The first gap of a non-separable two-dimensional optical lattice, without searching the zone

An atom in the infinite continuum has H = −(∂x² + ∂y²) + V, of period 2π in each coordinate, with

V = −0.6 C₁ − 0.8 C₂ + 0.4 C₃ − 0.2 C₄ − 0.3 C₅
C₁ = cos x
C₂ = cos y
C₃ = cos x cos y
C₄ = cos 2y
C₅ = cos x cos 2y

All quantities are dimensionless, and Eₙ(k) is the nth Bloch level. Bound Δ = min E₂(k) − max E₁(k).

Bounds are rounded outwards (lower ones down, upper ones up). Percentages and bounds on Δ come from the printed numbers.

First compare with separable potentials. For factors in [−1, 1], a product falls short of 1 by at most the sum of their shortfalls, and is at most the mean of their squares. Both bounds are exact at the origin:

−1 + cos x + cos y ≤ C₃ ≤ 1/2 + (1/4) cos 2x + (1/4) cos 2y
−1 + cos x + cos 2y ≤ C₅ ≤ 1/2 + (1/4) cos 2x + (1/4) cos 4y
V ≥ V₋ = −0.55 − 0.2 cos x − 0.075 cos 2x − 0.4 cos y − 0.2 cos 2y − 0.075 cos 4y
V ≤ V₊ = 0.5 − 0.9 cos x + 0.1 cos 2x − 0.8 cos y − 0.4 cos 2y

Their bands are sums of one-dimensional bands, whose edges are periodic or antiperiodic levels. Leaving out the constants:

axis | V₋: band 1 starts above | V₋: band 2 starts above | V₊: band 1 ends below
x | −0.022 | 0.347 | −0.263
y | −0.092 | 0.442 | −0.304

So E₁ ≤ 0.5 − 0.263 − 0.304 = −0.067 and, exciting along x, E₂ ≥ −0.55 + 0.347 − 0.092 = −0.295. These bounds overlap, so they don't decide whether there is a gap.

Next put walls at x, y = ±π. Every Bloch state is allowed by free (Neumann) walls, and every state within hard (Dirichlet) walls obeys any Bloch condition. So at all k, E₂ is at least the second free level N₂, and E₁ at most the first hard level D₁. The box's states separate by parity. Term by term V ≥ −(0.6×1 + 0.8×1 + 0.4×1 + 0.2×1 + 0.3×1) = −2.3, and subdividing the cell proves V ≥ v = −1.51.

The factor cosⁿ(x/2) vanishes on the walls, and has ⟨−∂x²⟩ = n²/(8n − 4) and ⟨cos hx⟩ = n!²/[(n − h)!(n + h)!]. The product with n = 1 and 2 has kinetic energy 1/4 + 1/3, and ⟨C₁⟩ = 1/2, ⟨C₂⟩ = 2/3, ⟨C₃⟩ = 1/3, ⟨C₄⟩ = 1/6 and ⟨C₅⟩ = 1/12. So D₁ ≤ −0.175.

N₂ is the least of the second all-even free level and the other parities' lowest ones. To see how one is bounded, take the lowest that is odd only in x.

function | kinetic energy t | mean square
f₁ = sin(x/2) | 0.25 | 1/2
f₂ = sin(x/2) cos y | 1.25 | 1/4
f₃ = sin(3x/2) | 2.25 | 1/2
f₄ = sin(3x/2) cos y | 3.25 | 1/4
f₅ = sin(x/2) cos 2y | 4.25 | 1/4
f₆ = sin(3x/2) cos 2y | 6.25 | 1/4
f₇ = sin(x/2) cos 3y | 9.25 | 1/4
f₈ = sin(3x/2) cos 3y | 11.25 | 1/4

C₁f₁ = −(1/2) f₁ + (1/2) f₃
C₂f₁ = f₂
C₃f₁ = −(1/2) f₂ + (1/2) f₄
C₄f₁ = f₅
C₅f₁ = −(1/2) f₅ + (1/2) f₆
Vf₁ = 0.3 f₁ − f₂ − 0.3 f₃ + 0.2 f₄ − 0.05 f₅ − 0.15 f₆
C₁f₂ = −(1/2) f₂ + (1/2) f₄
C₂f₂ = (1/2) f₁ + (1/2) f₅
C₃f₂ = −(1/4) f₁ + (1/4) f₃ − (1/4) f₅ + (1/4) f₆
C₄f₂ = (1/2) f₂ + (1/2) f₇
C₅f₂ = −(1/4) f₂ + (1/4) f₄ − (1/4) f₇ + (1/4) f₈
Vf₂ = −0.5 f₁ + 0.275 f₂ + 0.1 f₃ − 0.375 f₄ − 0.5 f₅ + 0.1 f₆ − 0.025 f₇ − 0.075 f₈

Orthogonal to f₁ and f₂, H ≥ t + v ≥ 2.25 − 1.51 = 0.74. So E = 0.08 is a lower bound if the Schur complement of H − E on f₁ and f₂ is nonnegative. Each other function lowers that by at most the product of its couplings over t + v − E, which leaves 1/2 × [[a, b], [b, c]], with
a = 0.47 − 0.09/0.66 − 0.02/1.66 − 0.00125/2.66 − 0.01125/4.66 ≥ 0.318
c = 0.7225 − 0.01/0.66 − 0.0703125/1.66 − 0.125/2.66 − 0.005/4.66 − 0.0003125/7.66 − 0.0028125/9.66 ≥ 0.616
|b| = |−0.5 + 0.03/0.66 + 0.0375/1.66 − 0.0125/2.66 + 0.0075/4.66| ≤ 0.436
As a > 0 and ac ≥ b², this level is at least 0.08. That is above the −0.295 from V₋.

In large bases of sines and cosines, Ritz's method and a Schur complement, with V ≥ −1.51 on the omitted functions, give:

walls | first function | its energy | lowest level | second level
free | 1 | 0 | [−0.384, −0.383] | [0.720, 0.721]
free | sin(y/2) | 0.65 | [0.362, 0.363] | –
free | sin(x/2) | 0.55 | [0.13726, 0.13727] | –
free | sin(x/2) sin(y/2) | 1.3 | [1.091, 1.092] | –
hard | cos(x/2) cos(y/2) | −0.1 | [−0.22085, −0.22084] | –

So N₂ ≥ 0.13726, from the sin(x/2) level, D₁ ≤ −0.22084, and Δ ≥ 0.35810. Conversely, E₂ ≤ 0.13727 at k = (1/2, 0) and E₁ ≥ −0.22085 at (1/2, 1/2), so Δ ≤ 0.35812. Reflected in the walls, a box's states are Bloch states, and here the walls lose nothing within the precision. Smaller bases, with at least one function for each level, fall short of that upper bound on Δ as follows.

kinetic energy up to | free functions | N₂ ≥ | D₁ ≤ | Δ ≥ | relative shortfall | time
1 | 6 | −0.69 | −0.09 | −0.60 | 268% | 18 ms
2.5 | 13 | 0.121 | −0.210 | 0.331 | 7.6% | 26 ms
5 | 22 | 0.136 | −0.211 | 0.347 | 3.1% | 16 ms
10 | 39 | 0.13724 | −0.22064 | 0.35788 | 0.067% | 24 ms
20 | 71 | 0.13726 | −0.22083 | 0.35809 | 0.0084% | 30 ms

Moving one pair of walls to 0 and 2π gives N₂ ≥ −0.283 and D₁ ≤ 0.171 for x; N₂ ≥ −0.33 and D₁ ≤ 0.419 for y. Each of these fails to separate the bands.